A wire network of eight cells at flux 1/2 per square

1 · · ·
2 2 3 ·
4 5 5 6
7 · 8 ·

Equal digits mark the unit squares of one cell, and thin wires follow the cells' outlines. With f = 1/2 flux quanta per square, bound the lowest eigenvalue λ of (−i d/ds − a)², where a is the vector potential along a wire and junctions are Kirchhoff. In a superconductor, λ sets the Little–Parks shift of Tc.

Bounds are rounded outwards (lower ones down, upper ones up). Percentages come from the printed bounds.

From the picture's lower left corner, the junctions are at A(0, 3), B(1, 3), C(2, 3), D(0, 2), E(1, 2), F(2, 2), G(3, 2), H(0, 1), I(1, 1), J(2, 1), K(3, 1). A ring of length P whose flux is δ from an integer costs at least (2πδ/P)². Share out each wire's kinetic energy among rings:

cells enclosed | wires | P | flux | level | share | share×level ≥
1 | AB AB′ | 4 | 1/2 | π²/16 | 1/4 | 0.154
3 | CF CG FG | 4 | 1/2 | π²/16 | 1/4 | 0.154
4 | DE DH EI HI | 4 | 1/2 | π²/16 | 1/4 | 0.154
6 | GK GK′ | 4 | 1/2 | π²/16 | 1/4 | 0.154
7 | HI HI′ | 4 | 1/2 | π²/16 | 1/4 | 0.154
8 | JK JK′ | 4 | 1/2 | π²/16 | 1/4 | 0.154
1, 2 | AB′ AD BC CF DE EF | 8 | 3/2 | π²/64 | 1/2 | 0.077
5, 6 | EF EI FG GK′ IJ JK | 8 | 3/2 | π²/64 | 1/4 | 0.038
5, 8 | EF EI FG GK IJ JK′ | 8 | 3/2 | π²/64 | 1/4 | 0.038
2, 3, 5 | AB AD BC CG DE EI GK IJ JK | 10 | 5/2 | π²/100 | 1/4 | 0.024
2, 4, 5 | AB AD BC CF DH FG GK HI IJ JK | 10 | 5/2 | π²/100 | 1/4 | 0.024

No wire's shares may exceed 1 in all, and each wire collects share×level from every ring through it. The phase θ is for later.

wire | cells beside it | ℓ | θ = 2πf∫x dy | share used | cost per probability
AB | 1, 2 | 1 | 0 | 3/4 | 0.154 + 0.024 + 0.024 = 0.202
AB′ | 1 | 3 | −π | 3/4 | 0.154 + 0.077 = 0.231
AD | 2 | 1 | 0 | 1 | 0.077 + 0.024 + 0.024 = 0.125
BC | 2 | 1 | 0 | 1 | 0.077 + 0.024 + 0.024 = 0.125
CF | 2, 3 | 1 | −2π | 1 | 0.154 + 0.077 + 0.024 = 0.255
CG | 3 | 2 | −3π | 1/2 | 0.154 + 0.024 = 0.178
DE | 2, 4 | 1 | 0 | 1 | 0.154 + 0.077 + 0.024 = 0.255
DH | 4 | 1 | 0 | 1/2 | 0.154 + 0.024 = 0.178
EF | 2, 5 | 1 | 0 | 1 | 0.077 + 0.038 + 0.038 = 0.153
EI | 4, 5 | 1 | −π | 1 | 0.154 + 0.038 + 0.038 + 0.024 = 0.254
FG | 3, 5 | 1 | 0 | 1 | 0.154 + 0.038 + 0.038 + 0.024 = 0.254
GK | 5, 6 | 1 | −3π | 1 | 0.154 + 0.038 + 0.024 + 0.024 = 0.240
GK′ | 6 | 3 | −4π | 1/2 | 0.154 + 0.038 = 0.192
HI | 4, 7 | 1 | 0 | 3/4 | 0.154 + 0.154 + 0.024 = 0.332
HI′ | 7 | 3 | π | 1/4 | 0.154
IJ | 5 | 1 | 0 | 1 | 0.038 + 0.038 + 0.024 + 0.024 = 0.124
JK | 5, 8 | 1 | 0 | 1 | 0.154 + 0.038 + 0.024 + 0.024 = 0.240
JK′ | 8 | 3 | π | 1/2 | 0.154 + 0.038 = 0.192

The cheapest wire bounds the whole, so λ ≥ 0.124, set by IJ. From above, London's trial state has constant modulus. If its phase winds (0, 1, 1, 0, 1, 0, 1, 1) times around the cells, its loop currents 2πj obey Kirchhoff's equations, with lengths as resistances and winding − flux as the source:

4j₁ − j₂ = −1/2
−j₁ + 6j₂ − j₃ − j₄ − j₅ = 1 − 1
−j₂ + 4j₃ − j₅ = 1 − 1/2
−j₂ + 4j₄ − j₅ − j₇ = −1/2
−j₂ − j₃ − j₄ + 6j₅ − j₆ − j₈ = 1 − 1
−j₅ + 4j₆ = −1/2
−j₄ + 4j₇ = 1 − 1/2
−j₅ + 4j₈ = 1 − 1/2

Thus j ≈ (−0.1298, −0.0194, 0.1199, −0.1054, −0.0009, −0.1252, 0.0987, 0.1248), and Σj×(right side) ≈ 0.3519. Times 4π², over the total length 27, this gives λ ≤ 0.5146. The windings (0, 1, 0, 1, 1, 0, 0, 1) give the next-lowest value, 0.5196.

Solving on each wire gives an exact count. The levels below k² number Σ⌊kℓ/π⌋ plus the negative pivots of the Hermitian matrix with diagonal Σ cot kℓ and off-diagonals −Σexp(iθ)/sin kℓ.

Here every kℓ is below π, so only the pivots count.

k | pivots, A to K | count
0.6235 | 2.47, 2.29, 1.84, 2.83, 3.13, 1.38, 1.89, 0.569, 1.46, 0.469, 0.047 | 0
0.6236 | 2.47, 2.29, 1.84, 2.83, 3.13, 1.38, 1.89, 0.567, 1.46, 0.459, −0.0024 | 1

The count gives 0.38875 ≤ λ ≤ 0.38888. The rings reach 32% of that upper bound, and London's exceeds it by 32%.

The three methods at this and other fields:

flux f | rings' bound, best shares | λ | London's bound | windings
1/20 | 0.0138 | 0.0238 to 0.0239 | 0.0240 | (0, 0, 0, 0, 0, 0, 0, 0)
1/10 | 0.0473 | 0.0929 to 0.0930 | 0.0959 | (0, 0, 0, 0, 0, 0, 0, 0)
1/5 | 0.0760 | 0.172 to 0.173 | 0.203 | (0, 0, 0, 0, 1, 0, 0, 0)
3/10 | 0.101 | 0.222 to 0.223 | 0.231 | (0, 1, 0, 0, 1, 0, 0, 0)
2/5 | 0.0631 | 0.334 to 0.335 | 0.397 | (0, 1, 0, 1, 1, 0, 0, 0)
1/2 | 0.126 | 0.38875 to 0.38888 | 0.515 | (0, 1, 1, 0, 1, 0, 1, 1)